The order of the low levels of BeHeH⁵⁺ (equilateral triangle, R = 0.6 bohr)

Two electrons move in the continuum around fixed nuclei: Be, He and H form an equilateral triangle of side R, where R = 0.6. In atomic units Ĥ = h₁ + h₂ + 1/r₁₂, with h = −∇²/2 − 4/r_Be − 2/r_He − 1/r_H. Energies omit the nuclear repulsion, 2/0.6 + 4/0.6 + 8/0.6 ≈ 23.333. The point group is Cs, with Be at (0.23, 0, 0), He at (−0.34, 0.20, 0) and H at (−0.23, −0.39, 0). Levels are numbered 1¹A′, 2¹A′, … in each sector. How much of their order can be proved?

Bounds are rounded outwards (lower ones down, upper ones up). Gaps come from the printed numbers.

The states of h below −2 are counted by the eigenvalues above 1 of its Birman–Schwinger kernel. Expanding that in 1518 Sturmians, with a bound on the rest, shows that eigenvalue number 15 is at most 0.897, so there are only 14: 10×a′ + 4×a″. Gaussian orbitals |i⟩ approximate those, and 8×a′ + 4×a″ more allow for correlation. Bounds on their residuals prove h ≥ Σ eᵢ|i⟩⟨i| − 2(1 − P), where P projects on all 26. These are the main ones used below, with their radius about the centre of charge, their mean inverse distance from each kind of centre (which shows where they sit) and their e:

orbital | √⟨r²⟩ | ⟨1/r_Be⟩ | ⟨1/r_He⟩ | ⟨1/r_H⟩ | e
1a′ | 0.438 | 3.91 | 1.95 | 1.80 | −13.236
2a′ | 0.730 | 1.89 | 2.37 | 1.56 | −6.937
3a′ | 0.879 | 1.42 | 1.35 | 1.76 | −5.584
1a″ | 0.943 | 1.36 | 1.23 | 1.18 | −5.131
4a′ | 1.3 | 1.23 | 0.91 | 0.89 | −4.371
5a′ | 1.8 | 0.81 | 0.90 | 0.78 | −2.910

Without repulsion a configuration has its bare energy, the sum of its e. A state with an electron outside P is only known to lie above −13.236 − 2 = −15.236, a ceiling on every bound from these orbitals. Bazley's projection restores part of the repulsion: by Cauchy–Schwarz, 1/r₁₂ is at least the operator that is (Q r₁₂ Q)⁻¹ on a set Q of configurations and 0 elsewhere, so that replacement lowers every level. Here Q holds all 676 products, and the true Ĥ in the same space gives upper bounds (18 s). Each gap is relative to the level's distance below the one-electron ion at −13.235.

level | leading configuration (uncertified) | its bare energy | lower | upper | gap
1¹A′ | (1a′)² 98% | −13.236 − 13.236 = −26.472 | −24.246 | −24.086 | 1.5%
1³A′ | 1a′ 2a′ over 99% | −13.236 − 6.937 = −20.173 | −18.917 | −18.893 | 0.42%
2¹A′ | 1a′ 2a′ 97% | −13.236 − 6.937 = −20.173 | −18.483 | −18.361 | 2.4%
2³A′ | 1a′ 3a′ 99% | −13.236 − 5.584 = −18.820 | −17.654 | −17.635 | 0.43%
3¹A′ | 1a′ 3a′ 97% | −13.236 − 5.584 = −18.820 | −17.452 | −17.391 | 1.5%
1³A″ | 1a′ 1a″ 98% | −13.236 − 5.131 = −18.367 | −17.245 | −17.227 | 0.45%
1¹A″ | 1a′ 1a″ 96% | −13.236 − 5.131 = −18.367 | −17.083 | −17.034 | 1.3%
3³A′ | 1a′ 4a′ 98% | −13.236 − 4.371 = −17.607 | −16.703 | −16.686 | 0.49%
4¹A′ | 1a′ 4a′ 96% | −13.236 − 4.371 = −17.607 | −16.578 | −16.523 | 1.7%
4³A′ | 1a′ 5a′ 95% | −13.236 − 2.910 = −16.146 | −15.498 | −15.459 | 1.8%

The same calculation puts every other level at −15.435 or above, so exactly 5·1 + 5·3 = 20 states lie lower, counting each level's spin and spatial degeneracy. The proved order is 1¹A′ < 1³A′ < 2¹A′ < 2³A′ < 3¹A′ < 1³A″ < 1¹A″ < 3³A′ < 4¹A′ < 4³A′.

Separate Temple–Lehmann bounds with correlated Gaussians narrow 1¹A′ to [−24.0946123, −24.0945612], 1³A′ to [−18.897192, −18.896356] and 1³A″ to [−17.229805, −17.229208].

Where one configuration makes up at least half of both a triplet and a singlet of the same symmetry, the best of these enclosures test Hund's rule. The means are those of the pure configuration in each spin:

configuration | levels | ⟨r₁₂⟩ | ⟨1/r₁₂⟩ | singlet − triplet | lower level
1a′ 2a′ | 1³A′, 2¹A′ | 0.890, 0.726 | 1.31, 1.92 | [0.413356, 0.536192] | triplet
1a′ 3a′ | 2³A′, 3¹A′ | 0.964, 0.854 | 1.22, 1.53 | [0.183, 0.263] | triplet
1a′ 1a″ | 1³A″, 1¹A″ | 1.00, 0.907 | 1.18, 1.44 | [0.146208, 0.195805] | triplet
1a′ 4a′ | 3³A′, 4¹A′ | 1.23, 1.21 | 0.950, 1.16 | [0.108, 0.180] | triplet